100 spins with all-to-all anisotropic exchange: bounds from sums of squares

100 spins ½ in a fully symmetric state have ferromagnetic couplings along x and ferromagnetic ones along y, in a field (0, 0, 50). On the 101 states of S = 50, with [S_x, S_y] = iS_z,
H = −3 S_x² − S_y² − 50 S_z.
Bound the lowest eigenvalue E.

Bounds are rounded outwards (lower ones down, upper ones up). Gaps and percentages come from the printed numbers, unless stated otherwise.

A coherent state along the unit vector n has ⟨S_x²⟩ = 2475 n_x² + 25, so ⟨H⟩ = −7425 n_x² − 2475 n_y² − 2500 n_z − 100. At n = (√0.971776, 0, 0.168), E ≤ −7735.43. At the unrounded minimum the curvatures of ⟨H⟩/S are 198.0 and 288.6, so harmonic fluctuations would lower its −7735.438 by (√288.6 − √198.0)²/4, to −7737.565 (uncertified). With m the projection on the unrounded best n, the states m = 49 and 48 lie 243 and 482 above m = 50, and |⟨50|H|48⟩| ≈ 32.2. Mixing m ≥ 48 gives E ≤ −7737.579 and m ≥ 46 gives E ≤ −7737.608.

Berezin–Lieb. H is an integral over coherent-state projectors, which resolve the identity, of a function found by S_x → 51 n_x and S_x² → 51·51.5 n_x² − 25.5. So E is at least that function's minimum on the sphere. The function is −7879.5 n_x² − 2626.5 n_y² − 2550 n_z + 102. Adding 7879.5 (n² − 1) and completing squares, E ≥ 102 − 7879.5 − 1275²/7879.5 ≥ −7983.82.

Real squares. Adding 3 times the Casimir S_x² + S_y² + S_z² = 2550 gives H + 7650 = 2 S_y² + 3 S_z² − 50 S_z. Completing each square, E ≥ −7650 − 25²/3 ≥ −7858.34. Equality would need the sharp values S_y = 0 and S_z ≈ 8.33, against ΔS_x ΔS_y ≥ |⟨S_z⟩|/2 ≈ 4.165. Complex squares A†A, with A linear in the spin, could also use the commutators, but here the best of them give only −7858.32.

Diagonalization gives E ≤ −7737.60886, which is about 2.17 below the best coherent state's −7735.438. Gaps are shares of that 2.17. The harmonic estimate is too high by 2.0%. The best sums of squares of polynomials of degree d in the spin give these bounds, beside the (uncertified) moments of their dual solutions. Each row has its own certificate, which isn't printed.
d | operators | E ≥ | gap | ⟨S_x²⟩ | ⟨S_y²⟩ | ⟨S_z²⟩ | ⟨S_z⟩ | time
1 | 4 | −7858.31934 | 5563% | 2480.56 | 0.01 | 69.43 | 8.33 | 30 ms
2 | 9 | −7737.64186 | 1.5% | 2429.07 | 30.34 | 90.60 | 8.40 | 70 ms
3 | 16 | −7737.60887 | 0.00046% | 2429.08 | 30.24 | 90.69 | 8.40 | 0.2 s
exact | – | −7737.60887 | – | 2429.08 | 30.24 | 90.69 | 8.40 | –

For other spins, with the linear terms multiplied by S/50, the energy, that scale and each method's gap are below. The row S = 50 uses the figures above, and the others unrounded ones.
S | E ≤ | scale | Berezin–Lieb | real squares | d = 1 | d = 2
25/2 | −489.11 | 0.556 | 11412% | 5424% | 5422% | 6.2%
25 | −1941.74 | 1.09 | 11369% | 5516% | 5515% | 3.1%
50 | −7737.60 | 2.17 | 11346% | 5564% | 5563% | 1.5%
100 | −30891.84 | 4.33 | 11324% | 5582% | 5582% | 0.76%